Two-sided bounds on the ionization energies of HOCu

HOCu lies in the yz plane, with z pointing from O to Cu and H on the +y side. It has O–H = 0.97 Å, O–Cu = 1.78 Å and ∠HOCu = 107°. Ĥ is the Coulomb Hamiltonian of 6 electrons (32 more are frozen) in 9 orbitals: 13a′² 5a″² 14a′² of Hartree–Fock (RHF) in def2-TZVP, and the span of their 6 most occupied MP2 natural virtuals. Its rounded integrals define a finite-basis problem, not the continuum one. Energies are in eV, with totals counted from E(RHF) = −1714.385 Eh. The Fock levels are 13a′ −12.80 (58% on Cu), 5a″ −10.39 (90% on O), 14a′ −10.25 (67% on O), 15a′ 15.55, 16a′ 23.78, 6a″ 24.71, 17a′ 45.50, 7a″ 48.98 and 18a′ 49.77. Percentages are uncertified weights of orbitals on atoms and, below, of vectors in excitations i → a of the RHF determinant (only the largest are listed).

ψ is the lowest of 1292 ¹A′ states (in Cs). Bound the vertical ionization energies I₁ ≤ I₂ ≤ …, counted within each symmetry, to ²A′ and ²A″ states of HOCu⁺ in the same orbitals, with trial spaces of up to n + 1 holes and n particles (1h, 2h1p, …) and sharp floors under higher levels. Bounds are rounded outwards. Widths are taken from the printed bounds; other table entries, intermediate steps and diagnostics use unrounded values.

As exceptions, the intervals for I + ε and comparisons between bounds come from the printed numbers. In the tables, the Ritz value θ₁ is an upper bound, and so is rounded up.

A converged Temple bound fixes ψ's energy at −1.9057. Counted from there, Ritz values θ_j are upper bounds on I_j. Let W be the Gram matrix of their residuals, with W₁₁ = σ₁². Let β_m be level m + 1, rounded down after an untimed diagonalization and proved by a Cholesky factorization, so that I_(m+1) ≥ β_m. If θ_m < β_m, the eigenvalues of the m×m matrix θ_j δ_jk − W_jk/√((β_m − θ_j)(β_m − θ_k)) are lower bounds on I₁ to I_m (Lehmann; Temple for m = 1).

²A′ has 954 states, beginning with 94% 14a′ hole, 94% 13a′ hole, 74% 14a′² → 15a′ and 66% 5a″² → 15a′, and β₁ = 12.12, β₂ = 26.64 and β₃ = 28.07. The bare 14a′ hole has θ = 10.251 + 1.906, and 38% of its variance is from 2h1p terms; its largest part is 13% 5a″ 14a′ → 6a″. At 3h2p, θ₁ = 9.668, θ₂ = 12.214, W₁₁ = 8.114, W₂₂ = 8.602 and |W₁₂| = 0.4111. Temple gives I₁ ≥ 9.668 − 8.114/(12.12 − 9.668) ≈ 6.35. For m = 2 the diagonal is 9.668 − 8.114/16.972 = 9.19 and 12.214 − 8.602/14.426 = 11.62, and the coupling 0.4111/√(16.972×14.426) = 0.0263, so I₁ ≥ 9.18 and I₂ ≥ 11.61.
space | size | ms | θ₁ | σ₁ | I₁ ≥ (m = 1) | I₁ ≥ (m = 2) | I₁ ≥ (m = 3) | I₂ without β₁
1h | 2 | 1 | 12.16 | 11.9 | – | 1.92 | – | [2.42, 14.71]
2h1p | 30 | 1 | 10.53 | 8.35 | −33.18 | 5.18 | – | [6.83, 13.48]
3h2p | 182 | 3 | 9.67 | 2.85 | 6.35 | 9.18 | −1.92 | [11.61, 12.22]
4h3p | 530 | 12 | 9.591 | 0.985 | 9.207 | 9.533 | 9.538 | [12.03, 12.15]
5h4p | 846 | 49 | 9.5839 | 0.208 | 9.5668 | 9.5813 | 9.5815 | [12.1261, 12.1302]
At 2h1p, m = 2 is 8.2 times as tight as Temple. At 3h2p, m = 3 is 3.5 times looser than Temple.

²A″ has 936 states, beginning with 93% 5a″ hole, 81% 5a″ 14a′ → 15a′, 53% 5a″ 14a′ → 15a′ and 84% 13a′ 5a″ → 15a′, and β₁ = 25.43, β₂ = 27.33 and β₃ = 27.69. The bare 5a″ hole has θ = 10.394 + 1.906, and 48% of its variance is from 2h1p terms; its largest part is 17% 5a″ 14a′ → 15a′. At 2h1p, Temple gives I₁ ≥ 9.991 − 7.697²/(25.43 − 9.991) ≈ 6.15.
space | size | ms | θ₁ | σ₁ | I₁ ≥ (m = 1) | I₁ ≥ (m = 2) | I₁ ≥ (m = 3)
1h | 1 | 0.9 | 12.30 | 12.5 | 0.46 | – | –
2h1p | 27 | 1 | 10.00 | 7.70 | 6.15 | −858 | –
3h2p | 178 | 2 | 9.32 | 3.07 | 8.72 | 7.97 | –
4h3p | 520 | 13 | 9.214 | 0.817 | 9.172 | 9.176 | 9.175
5h4p | 834 | 48 | 9.2089 | 0.223 | 9.2058 | 9.2061 | 9.2061
At 2h1p, m = 2 is 230 times looser than Temple.

The best bounds, including those from β, compare with Koopmans' theorem (ε is the Fock level, as rounded) as follows, for the distinct tabulated levels enclosed to within 2 eV:
state | largest part | I | width/I | Koopmans' −ε | I + ε
1 ²A″ | 93% 5a″ hole | [9.2061, 9.2089] | 0.030% | 10.39 | [−1.1839, −1.1811]
1 ²A′ | 94% 14a′ hole | [9.5815, 9.5839] | 0.025% | 10.25 | [−0.6685, −0.6661]
2 ²A′ | 94% 13a′ hole | [12.1261, 12.1302] | 0.034% | 12.80 | [−0.6739, −0.6698]

So 1 ²A″ lies at least 0.3726 eV below 1 ²A′, against Koopmans' order.